Two-sided bounds on the ionization energies of chloramine

Chloramine, NH₂Cl, has the mirror plane yz, with z pointing from N to Cl and the NH₂ bisector tilted by ω from −z towards +y. It has N–H = 1.02 Å, N–Cl = 1.77 Å, ∠HNH = 105° and ω = 67°. Ĥ is the Coulomb Hamiltonian of 12 electrons (14 more are frozen) in 9 orbitals: 7a′² 2a″² 8a′² 9a′² 3a″² 10a′² of Hartree–Fock (RHF) in cc-pVDZ, and the 3 virtual combinations closest to the STO-3G space. Its rounded integrals define a finite-basis problem, not the continuum one. Energies are in eV, with totals counted from E(RHF) = −515.072 Eh. The Fock levels are 7a′ −27.52 (65% on Cl), 2a″ −18.77 (56% on N), 8a′ −16.26 (49% on N), 9a′ −14.33 (54% on Cl), 3a″ −12.29 (94% on Cl), 10a′ −11.14 (60% on Cl), 11a′ 7.00 (52% on N), 12a′ 15.21 (59% on H) and 4a″ 15.75 (59% on H). Percentages are uncertified weights of orbitals on sets of like atoms and, below, of vectors in excitations i → a of the RHF determinant (only the largest are listed).

ψ is the lowest of 1292 ¹A′ states (in Cs). Bound the vertical ionization energies I₁ ≤ I₂ ≤ …, counted within each symmetry, to ²A′ and ²A″ states of NH₂Cl⁺ in the same orbitals, with trial spaces of up to n + 1 holes and n particles (1h, 2h1p, …) and sharp floors under higher levels. Bounds are rounded outwards. Widths are taken from the printed bounds; other table entries, intermediate steps and diagnostics use unrounded values.

As exceptions, the intervals for I + ε and comparisons between bounds come from the printed numbers. In the tables, the Ritz value θ₁ is an upper bound, and so is rounded up.

A converged Temple bound fixes ψ's energy at −1.5995. Counted from there, Ritz values θ_j are upper bounds on I_j. Let W be the Gram matrix of their residuals, with W₁₁ = σ₁². Let β_m be level m + 1, rounded down after an untimed diagonalization and proved by a Cholesky factorization, so that I_(m+1) ≥ β_m. If θ_m < β_m, the eigenvalues of the m×m matrix θ_j δ_jk − W_jk/√((β_m − θ_j)(β_m − θ_k)) are lower bounds on I₁ to I_m (Lehmann; Temple for m = 1).

²A′ has 3048 states, beginning with 89% 10a′ hole, 78% 9a′ hole, 83% 8a′ hole and 75% 10a′² → 11a′, and β₁ = 13.07, β₂ = 15.72 and β₃ = 15.81. The bare 10a′ hole has θ = 11.136 + 1.600, and 36% of its variance is from 2h1p terms; its largest part is 12% 8a′ 9a′ → 11a′. At 3h2p, θ₁ = 10.124, θ₂ = 13.210, W₁₁ = 7.650, W₂₂ = 8.684 and |W₁₂| = 2.291. Temple gives I₁ ≥ 10.124 − 7.650/(13.07 − 10.124) ≈ 7.52. For m = 2 the diagonal is 10.124 − 7.650/5.596 = 8.76 and 13.210 − 8.684/2.510 = 9.75, and the coupling 2.291/√(5.596×2.510) = 0.611, so I₁ ≥ 8.46 and I₂ ≥ 10.04.
space | size | ms | θ₁ | σ₁ | I₁ ≥ (m = 1) | I₁ ≥ (m = 2) | I₁ ≥ (m = 3) | I₂ without β₁ | I₃ without β₂
1h | 4 | 24 | 12.74 | 10.1 | −292 | – | – | ≤ 15.94 | ≤ 17.87
2h1p | 60 | 24 | 11.13 | 6.93 | −13.61 | −21.49 | – | [1.07, 14.24] | ≤ 16.60
3h2p | 408 | 37 | 10.13 | 2.77 | 7.52 | 8.46 | −174 | [10.04, 13.22] | [10.36, 15.79]
4h3p | 1312 | 280 | 10.04 | 1.28 | 9.49 | 9.74 | 2.85 | [12.41, 13.10] | [12.44, 15.74]
5h4p | 2388 | 2200 | 10.019 | 0.294 | 9.990 | 10.003 | 10.003 | [13.030, 13.076] | [15.40, 15.73]
6h5p | 2940 | 4200 | 10.0180 | 0.0919 | 10.0151 | 10.0164 | 10.0164 | [13.0701, 13.0743] | [15.697, 15.730]
At 4h3p, m = 2 is 1.8 times as tight as Temple. At 3h2p, m = 3 is 71 times looser than Temple.

²A″ has 3000 states, beginning with 92% 3a″ hole, 63% 3a″ 10a′ → 11a′, 56% 2a″ hole and 46% 3a″ 10a′ → 11a′, and β₁ = 16.46, β₂ = 17.43 and β₃ = 17.96. The bare 3a″ hole has θ = 12.291 + 1.600, and 20% of its variance is from 2h1p terms; its largest part is 14% 2a″² 3a″ → 4a″². At 3h2p, Temple gives I₁ ≥ 11.749 − 2.335²/(16.46 − 11.749) ≈ 10.59.
space | size | ms | θ₁ | σ₁ | I₁ ≥ (m = 1) | I₁ ≥ (m = 2) | I₁ ≥ (m = 3) | I₃ without β₂
1h | 2 | 17 | 13.90 | 9.15 | −18.67 | – | – | –
2h1p | 54 | 27 | 12.96 | 7.58 | −3.46 | – | – | ≤ 18.35
3h2p | 396 | 35 | 11.75 | 2.33 | 10.59 | −110 | −34.48 | [10.98, 17.65]
4h3p | 1292 | 280 | 11.70 | 1.51 | 11.21 | 11.29 | 11.32 | [15.60, 17.45]
5h4p | 2358 | 2200 | 11.672 | 0.258 | 11.657 | 11.659 | 11.660 | [17.07, 17.44]
6h5p | 2898 | 4700 | 11.6712 | 0.125 | 11.6678 | 11.6684 | 11.6686 | [17.421, 17.432]
At 6h5p, m = 3 is 1.3 times as tight as Temple. At 3h2p, m = 2 is 100 times looser than Temple.

The best bounds, including those from β, compare with Koopmans' theorem (ε is the Fock level, as rounded) as follows, for the distinct tabulated levels enclosed to within 2 eV:
state | largest part | I | width/I | Koopmans' −ε | I + ε
1 ²A′ | 89% 10a′ hole | [10.0164, 10.0180] | 0.016% | 11.14 | [−1.1236, −1.1220]
1 ²A″ | 92% 3a″ hole | [11.6686, 11.6712] | 0.022% | 12.29 | [−0.6214, −0.6188]
2 ²A′ | 78% 9a′ hole | [13.0701, 13.0743] | 0.032% | 14.33 | [−1.2599, −1.2557]
3 ²A′ | 83% 8a′ hole | [15.72, 15.73] | 0.064% | 16.26 | [−0.54, −0.53]
3 ²A″ | 56% 2a″ hole | [17.43, 17.432] | 0.011% | 18.77 | [−1.340, −1.338]